One electron on the bare nuclei of C₃H₈S (SMILES CCSC)

The 12 nuclei of C₃H₈S are fixed by this idealized Z-matrix, in bohr and degrees:
C1
C2 C1 2.85
S3 C2 3.45 C1 112
C4 S3 3.4 C2 100 C1 70
H5 C1 2.05 C2 110 S3 175
H6 C1 2.05 C2 112 S3 55
H7 C1 2.05 C2 112 S3 −65
H8 C2 2.05 C1 111 H5 −60
H9 C2 2.05 C1 109 H5 55
H10 C4 2.05 S3 111 C2 55
H11 C4 2.05 S3 109 C2 175
H12 C4 2.05 S3 111 C2 −70
One nonrelativistic electron in ℝ³ has H = −½Δ − Σ Zᵢ/rᵢ in atomic units. We enclose the deepest levels of this ion, C₃H₈S⁴¹⁺.

Bounds are rounded outwards (lower ones down, upper ones up). Percentages come from the printed numbers.

Near a nucleus Z, the other 11 attract by Φ + U₁ + U₂ + …, where the multipole Uₗ has the angular mean square (Mₗrˡ)²/(2l+1), so M₁ is the field. Its 1s level should be near e = −Z²/2 − Φ. Distances are shown rounded, but all sums use them unrounded.
S3: Φ = 6/5.23 + 6/3.45 + 6/3.4 + 1/7.05 + 1/5.57 + 1/5.73 + 1/4.61 + 1/4.54 + 2×1/4.56 + 1/4.51 ≈ 6.245, so e ≈ −134.245. The fields, 0.52 from C4, 0.50 from C2, 0.22 from C1, 0.049 from H11 and 7 more, combine to M₁ = 1.01; M₂ = 0.186 and M₃ = 0.075.

Cutting space into disjoint balls and their exterior, with Neumann conditions, lowers every level. For a nucleus alone in a ball of radius d, the slopes of hydrogen's regular s and p solutions at Zd give floors, in units of Z²: S (d = 0.9) has its first two levels above −0.501×256 and −0.127×256; C (d = 0.7) has no level under −0.522×36; H (d = 0.6) has no level under −2.557. In S3's ball the others attract by at most Σ Z/(distance − 0.9) ≈ 6/4.33 + 6/2.55 + 6/2.5 + 1/6.15 + 1/4.67 + 1/4.83 + 1/3.71 + 1/3.64 + 2×1/3.66 + 1/3.61, which rounds up to 8.1. The exterior's potential is harmonic, so it is lowest on some ball's surface. For each ball, here are that attraction, the floors under its first two levels, and the floor under the potential on its surface.
ball | others | first | second | surface
C1 | 10.8 | −29.6 | – | −19.4
C2 | 12.9 | −31.7 | – | −21.5
S3 | 8.1 | −136.4 | −40.7 | −25.9
C4 | 11.5 | −30.3 | – | −20.1
H8 (the worst H) | 12.7 | −15.3 | – | −14.4
So at most one level lies under ρ = −40.7, set by S3's second level, and the ground energy is at least −136.4, against −882 for the united atom. The balls tried give no ρ a full hartree above the 1s levels of C, so those aren't enclosed.

With that count, Temple's lower bound lies about σ²/(−40.7 − e) under the energy of a trial function with variance σ². A plain 1s has σ² ≈ M₁²/Z² + 9M₂²/2Z⁴ + 45M₃²/Z⁶. The factor 1 + Σ Uₗ(1/(lZ²) + r/((l+1)Z)), over l ≤ L, cancels those multipoles and gains about 9M₁²/4Z⁴ + 15M₂²/2Z⁶ + 525M₃²/8Z⁸.
S3: σ² ≈ 1.01²/256 + 0.186²/14564 + 0.075²/372827 ≈ 0.0040, and with every remainder bounded it is at most 0.0040, costing 0.0040/93.5 = 4.3×10⁻⁵. Polarizing gains 3.5×10⁻⁵ + 1.5×10⁻⁸ + 8.6×10⁻¹¹, and leaves σ² ≤ 2.5×10⁻⁶, 2.5×10⁻⁸, 8.8×10⁻⁹ for L = 1, 2, 3.

Temple's and Ritz's bounds take 0.1 s of interval arithmetic. The table has the level's enclosure without polarization, its widths before rounding as L grows, and the best enclosure.
level | near | L=0 | widths at L=1, 2, 3 | best | width/Φ
1 | S3 | [−134.244776, −134.244733] | 3×10⁻⁸, 3×10⁻¹⁰, 9×10⁻¹¹ | [−134.244768085, −134.244768084] | 2×10⁻⁸%

To more digits S3's e is in [−134.2447333, −134.2447332], so level 1 lies between 3.47×10⁻⁵ and 3.49×10⁻⁵ below it. The balls' −136.4 was 1.6% too low.